Pair binding on a seven-site cluster with six bonds in the repulsive Hubbard model, over a range of U

The seven sites have one orbital each, and the six bonds are 1–2–3–4, 3–5, 3–6 and 3–7. The Hamiltonian is H = −t Σ hᵢⱼ + U Σ nᵢ↑nᵢ↓, where hᵢⱼ = Σσ (c†ᵢσ cⱼσ + h.c.) hops along a bond. Here t = 1, so energies are in units of t.

E(N) is the lowest energy of this finite model with N electrons, and Δ = E(6) + E(4) − 2E(5) is negative when a pair binds. What is its sign throughout 2 ≤ U ≤ 4?

Lower bounds are rounded down, intervals where Δ's sign is proved are rounded inwards, and those that contain a change of sign outwards. Percentages come from the printed intervals.

The one-electron levels are ±2.288, ±0.874 and 0 (three times), so five free electrons leave an open shell, with one in the three orbitals at 0. Values on a grid prove nothing in between, but each E is a minimum of functions linear in U, and so is concave. It therefore lies above the chord through any two lower bounds, between their points, and below the straight line ⟨H(U)⟩ of any one trial state, whose slope is that state's number of doubly occupied sites. The lower bounds below come from verified Cholesky factorizations (the numbers of multiplets are 441 for N = 4, 735 for N = 5 and 1225 for N = 6; 2.0 s in all), and the lines from the lowest state at each point, rounded upwards.

U | E(4) ≥ | line above E(4) | E(5) ≥ | line above E(5) | E(6) ≥ | line above E(6)
2 | −5.0656 | −6.0008 + 0.4677U | −4.9120 | −5.9305 + 0.5093U | −4.7822 | −5.869 + 0.5435U
2.5 | −4.8481 | −5.8576 + 0.4039U | −4.6764 | −5.7639 + 0.4351U | −4.5315 | −5.6855 + 0.4617U
3 | −4.6602 | −5.7077 + 0.3492U | −4.4750 | −5.5925 + 0.3726U | −4.3183 | −5.4981 + 0.3934U
3.5 | −4.4975 | −5.5574 + 0.3029U | −4.3022 | −5.423 + 0.3203U | −4.1363 | −5.3139 + 0.3365U
3.8 | −4.4104 | −5.4688 + 0.2786U | −4.2112 | −4.8554 + 0.1696U | −4.0398 | −5.207 + 0.3072U
4 | −4.3562 | −5.4109 + 0.2638U | −4.1782 | −4.8186 + 0.1602U | −3.9802 | −5.1376 + 0.2894U

The lines above the mean of E(4) and E(6) from U = 3 and 3.5 meet at U ≈ 3.2413, at a height of −4.3994. The rival chord, under E(5), is at −4.3916 there and clears both ends too, so Δ < 0 on that whole interval. Between U = 3.8 and 4, the chord under E(5) minus the line −5.3379 + 0.2929U above the mean of E(4) and E(6) goes from 0.01368 to −0.0119, which gives Δ < 0 from 3.8 up to 3.906. Between U = 4 and 3.8, the chord under the mean of E(4) and E(6) minus the line −4.8186 + 0.1602U above E(5) goes from 0.0096 to −0.01526, which gives Δ > 0 from 4 down to 3.923. The points were chosen one at a time, each near the middle of a long stretch that was still open. Using every interval's chords and the lines from its two ends, they decide this much:

point added | proved | share of the range left open
2 and 4 | Δ < 0 on (2, 2.08); Δ > 0 on (3.96, 4) | 94%
3 | Δ < 0 on (2, 2.17) and (2.79, 3.18); Δ > 0 on (3.95, 4) | 70%
3.5 | Δ < 0 on (2, 2.17) and (2.79, 3.7); Δ > 0 on (3.94, 4) | 43%
2.5 | Δ < 0 on (2, 3.7); Δ > 0 on (3.94, 4) | 12%
3.8 | Δ < 0 on (2, 3.907); Δ > 0 on (3.923, 4) | 0.80%

Δ changes sign somewhere in 3.907 ≤ U ≤ 3.923. Repulsion alone thus binds a pair here: at U = 3.5, two copies of the cluster gain at least 0.0290 (in units of t) by holding 4 and 6 electrons instead of 5 each.